A spin-4 Bose gas with collision energies 0, 0, 8, 9, 1: bounds for all particle numbers

N bosons of spin f = 4 share one spatial mode, so each has 9 states. With n_F the number of pairs of total spin F = 0, 2, 4, 6, 8,
H = 8 n₄ + 9 n₆ + n₈.
Bound the ground-state energy E_N for every N, and the energy per pair e = lim 2E_N/N².

Bounds are rounded outwards (lower ones down, upper ones up), and the certificate's constant and x_F terms down. Gaps and percentages come from the printed numbers, and pair fractions are rounded to sum to 1.

The energy per pair is linear in the fractions x_F of pairs with each F, and any condensate bounds it from above. In one Zeeman state the x_F are squared Clebsch–Gordan coefficients, and the energies are about 1 for |4⟩, 4.733 for |3⟩, 5.239 for |2⟩, 3.739 for |1⟩ and 3.494 for |0⟩. The lowest has x = (0, 0, 0, 0, 1). Among all superpositions of two Zeeman states, the following have the two lowest interior minima. The state √p |1⟩ + √(1 − p) |−1⟩ has at most (3743/1001) p² + (3743/1001) (1 − p)² + 2.2876 p(1 − p), which is at most 2.442 at p = 1/2. The state √p |2⟩ + √(1 − p) |0⟩ has at most (3746/715) p² + 3.4937 (1 − p)² + (2916/1001) p(1 − p), which is at most 2.781 at p = 7/20. A search over all 9 amplitudes finds nothing below the best of these, so e ≤ 1.000, with x ≈ (0, 0, 0, 0, 1.000).

For k = 1, …, 8, the rank-k multipole's square, N + 2 Σ R_k(F) n_F with the 6j symbol R_k(F) = 9{4 4 F; 4 4 k}, isn't negative. So G_k = Σ R_k(F) x_F ≥ −1/(N − 1), which tends to 0. Minimizing over the x_F under such conditions bounds e from below. Start from e ≥ 0 at x₀ = 1, and each time impose the violated one that gains most. Only the closest runners-up are named, and bounds come from the unrounded minima.
1. G₁ = (−20 x₀ − 17 x₂ − 10 x₄ + x₆ + 16 x₈)/20 is −1 there. Imposing G₁ ≥ 0 gives e ≥ 0.515, at x₂ = 16/33 and x₈ = 17/33. In its place, G₃ (which was −1.0) would give 0.460, G₅ (which was −1.0) would give no gain and G₇ (which was −1.0) would give no gain.
2. G₆ = (2860 x₀ − 1469 x₂ + 1030 x₄ + 601 x₆ + 16 x₈)/2860 is −16/65 there. Imposing G₆ ≥ 0 gives e ≥ 0.529, at x₀ ≈ 0.158, x₂ ≈ 0.313 and x₈ ≈ 0.529. In its place, G₄ (which was −0.022) would give 0.516.
3. G₇ = (−1430 x₀ + 364 x₂ + 560 x₄ + 76 x₆ + x₈)/1430 is −0.078 there. Imposing G₇ ≥ 0 gives e ≥ 0.969, at x₀ ≈ 0.007, x₂ ≈ 0.023 and x₈ ≈ 0.970. In its place, G₃ (which was −0.091) would give 0.652.
All 8 now hold. As Σ x_F = 1,
8 x₄ + 9 x₆ + x₈ ≥ 0.9697 + 4.7 G₆ + 5.67 G₇ + 3.1172 x₄ + 6.7413 x₆,
so for every N, 0.9697 N(N − 1) − 10.37 N ≤ 2E_N ≤ N(N − 1). This certificate is rounded.

Unrounded, the best condensate has G₁ ≈ 0.80, G₂ ≈ 0.51, G₃ ≈ 0.25, G₄ ≈ 0.098, G₅ ≈ 0.028, G₆ ≈ 0.0056, G₇ ≈ 0.00070, G₈ ≈ 4.1×10⁻⁵. Its excess of 0.0303 over 0.9697 comes from the certificate's terms (multiplier times value in the unrounded state), led by 4.7·0.00559 for G₆ (87%) and 5.67·0.000699 for G₇ (13%).

Any q of the bosons have at least the q-particle ground energy, so that energy per pair also bounds e. It can be taken for the plain H, or after subtracting the best multiples of the G_k.
q | levels | e ≥, plain | e ≥, with G_k | gap | time
2 | 5 | 0.000 | 0.969 | 0.87% | <1 ms
3 | 13 | 0.471 | 0.984 | 0.45% | 70 ms
4 | 33 | 0.471 | 0.988 | 0.34% | 0.2 s
6 | 151 | 0.816 | 0.997 | 0.084% | 0.2 s
8 | 526 | 0.968 | 0.999 | 0.028% | 0.4 s
Gaps are shares of 206/45 − 1.000, the gain over the mean pair energy. So 0.999 ≤ e ≤ 1.000, with the lower bound from the row q = 8, whose own certificate isn't printed.

At finite N, the bounds on E_N are:
N | ≥ (same certificate) | ≥ (linear program at this N) | ≤ (diagonalization) | ≤ (condensate)
6 | −16.6 | 6.0 | 12.3 | 15.0
8 | −14.4 | 12.2 | 27.2 | 28.0
9 | −11.8 | 16.1 | 36.0 | 36.0
12 | 1.7 | 31.0 | 66.0 | 66.0
16 | 33.4 | 61.8 | 120.0 | 120.0